Pairing of 16 active neutrons in orbits of a spherical Nilsson potential: quasi-spin bounds

Above a frozen core, the model keeps five levels (2p1/2, 1g9/2, 0i11/2, 0j15/2, 2d5/2) at ε = 0, 3.3, 4.8, 5.1, 6.6 MeV, with room for Ω = 1, 5, 6, 8, 3 time-reversed pairs. All 16 neutrons are paired (seniority 0). With p_j pairs in level j, and S₊ = Σ S_j₊ creating a pair in any state,
H = 6.6 p₂ + 9.6 p₃ + 10.2 p₄ + 13.2 p₅ − G S₊S₋, G = 0.15 MeV.
Bound the lowest energy E in this sector.

Bounds are rounded outwards (lower ones down, upper ones up), and the terms that go into them to the safe side. Gaps come from the printed numbers, unless stated otherwise.

The levels are quasi-spins 1/2, 5/2, 3, 4, 3/2, with S_j₊S_j₋ = p_j(Ω_j − p_j + 1). The Fermi sea p = (1, 5, 2, 0, 0) gives E ≤ 52.2 − 0.15·(1·1 + 5·1 + 2·5) = 49.8. The total quasi-spin is ≤ 23/2, so its Casimir gives S₊S₋ ≤ 8·16 = 128 and E ≥ 52.2 − 0.15·128 = 33. The state φ that attains 128 fills each level to 8/23, and has energy (8/23)·211.8 − 19.2 ≤ 54.47.

Pair vibrations (RPA). Close the lowest two levels, with six pairs and energy 33. Let b = S_j₋/√Ω_j above and S_j₊/√Ω_j below. Then b†b is at most the number of excitations and [b, b†] ≤ 1, so Bogoliubov's sum of squares for true bosons, if stable, still bounds H from below. Give the bosons the coupling 0.083, and bound the other 0.067 of G by the Casimir. The modes solve
1/z + 5/(z − 6.6) + 6/(9.6 − z) + 8/(10.2 − z) + 3/(13.2 − z) = 1/0.083.
At z = 8.172 the left side is at most 0.123 + 3.181 + 4.202 + 3.945 + 0.597 < 1/0.083, so this chemical potential is stable, and the roots below that are ≤ 0.09 and 7.497. Their shifts from the closed levels give the zero-point energy, and the two extra pairs count at the chemical potential, so E ≥ 33 + 2·8.172 − (0.09 − 0) − (7.497 − 6.6) − 0.067·128 ≥ 39.78.

Cauchy–Schwarz. With weights w = 0.09, 0.27, 0.26, 0.3, 0.08 of sum 1, S₊S₋ ≤ Σ S_j₊S_j₋/w_j, so H ≥ Σ f_j(p_j) with convex f_j:
f₁ = −(0.15/0.09) p(2 − p), increments −1.67
f₂ = 6.6 p − (0.15/0.27) p(6 − p), increments 3.82, 4.93, 6.04, 7.16, 8.27
f₃ = 9.6 p − (0.15/0.26) p(7 − p), increments 6.14, 7.29, 8.45, 9.60, 10.75, 11.91
f₄ = 10.2 p − (0.15/0.3) p(9 − p), increments 6.20, 7.20, 8.20, 9.20, 10.20, 11.20, 12.20, 13.20
f₅ = 13.2 p − (0.15/0.08) p(4 − p), increments 7.58, 11.33, 15.08
The 8 smallest increments end at 7.20 (next: 7.29) and give p = (1, 4, 1, 2, 0), so E ≥ −1.667 + 21.955 + 6.138 + 13.4 + 0 ≥ 39.82.

Two-level pieces. Write H as a sum of four pieces, each with one step of the spectrum and a share of G, so that E is at least the sum of their minima. With q pairs above level k, a piece is tridiagonal in q, for two quasi-spins that Perron–Frobenius makes maximal.
k | piece | quasi-spins | q | lowest ≥
1 | 6.6 q − 0.0015 S₊S₋ | 1/2, 11 | 7 to 8 | 46.030
2 | 3 q − 0.123 S₊S₋ | 3, 17/2 | 2 to 8 | −1.702
3 | 0.6 q − 0.024 S₊S₋ | 6, 11/2 | 0 to 8 | −1.613
4 | 3 q − 0.0015 S₊S₋ | 10, 3/2 | 0 to 3 | −0.157
Piece 1 has diagonal (46.0305, 52.62) and off-diagonal −0.0015·(√120). Shifted by −46.030, its pivots are 0.000500, 6.1 > 0.
Piece 2 has diagonal (1.326, 2.235, 3.636, 5.529, 7.914, 10.791, 14.16) and off-diagonal −0.123·(√270, √560, √780, √864, √770, √480). Shifted by 1.702, its pivots are 3.03, 2.59, 2.06, 1.51, 0.985, 0.669, 5.0 > 0.
Piece 4 has diagonal (−0.156, 2.8485, 5.859, 8.8755) and off-diagonal −0.0015·(√312, √392, √270). Shifted by 0.157, its pivots are 0.00100, 2.30, 6.02, 9.0 > 0.
Summing all four, E ≥ 42.55.

Barta. No off-diagonal element of H is positive, so E is at least the least local energy Hψ/ψ of any ψ > 0. With the amplitude Π x_j^p_j on each placement of the 8 pairs, Hψ/ψ = Σ 2ε_j p_j − G[8 + (Σ p_j/x_j)(Σ (Ω_j − p_j) x_j)]. For x = 1, 0.532, 0.198, 0.174, 0.106, the five lowest of the 211 fillings p and the highest are
(1, 0, 6, 1, 0): 67.8 − 0.15·(8 + 37.051·4.196) ≥ 43.28
(1, 0, 5, 2, 0): 68.4 − 0.15·(8 + 37.747·4.22) ≥ 43.30
(1, 5, 2, 0, 0): 52.2 − 0.15·(8 + 20.5·2.502) ≥ 43.30
(1, 0, 4, 3, 0): 69 − 0.15·(8 + 38.444·4.244) ≥ 43.32
(1, 0, 3, 4, 0): 69.6 − 0.15·(8 + 39.141·4.268) ≥ 43.34
(0, 5, 0, 0, 3): 72.6 − 0.15·(8 + 37.701·3.58) ≥ 51.15
So E ≥ 43.28.

The projected BCS state (S₁₊ + 0.3 S₂₊ + 0.1 S₃₊ + 0.087 S₄₊ + 0.045 S₅₊)⁸|0⟩/8! has a squared norm of about 2.01×10⁻⁷, the t⁸ coefficient of (1 + t) (1 + 0.09 t)⁵ (1 + 0.01 t)⁶ (1 + 0.007569 t)⁸ (1 + 0.002025 t)³. It has ⟨p⟩ ≈ 0.975, 3.85, 1.46, 1.54, 0.174 and, from unrounded values, Σ 2ε_j⟨p_j⟩ ≤ 57.4329 and ⟨S₊S₋⟩ ≥ 85.0889, so E ≤ 57.4329 − 0.15·85.0889 ≤ 44.670. Barta's least and greatest local energies Hψ/ψ for a converged ψ > 0 (211 components, 20 ms) give 44.647 ≤ E ≤ 44.648, with ⟨p⟩ ≈ 0.974, 3.86, 1.52, 1.48, 0.165. That upper bound is a gain of 5.152 MeV on the sea, of which this projected state misses 0.43%.

The column G = 0.15 gives the gap from each lower bound above to 44.648, as a share of that gain. The other two use their own gains, and retuned, unrounded bounds.
method | G = 0.0375 | G = 0.15 | G = 0.6 | time
Casimir | 1232% | 226% | 38% | <1 ms
bosons | 38% | 94% | 24% | 90 ms
Cauchy–Schwarz | 416% | 94% | 43% | 0.1 s
two-level pieces | 208% | 41% | 5.6% | 70 ms
Barta | 101% | 27% | 1.4% | 70 ms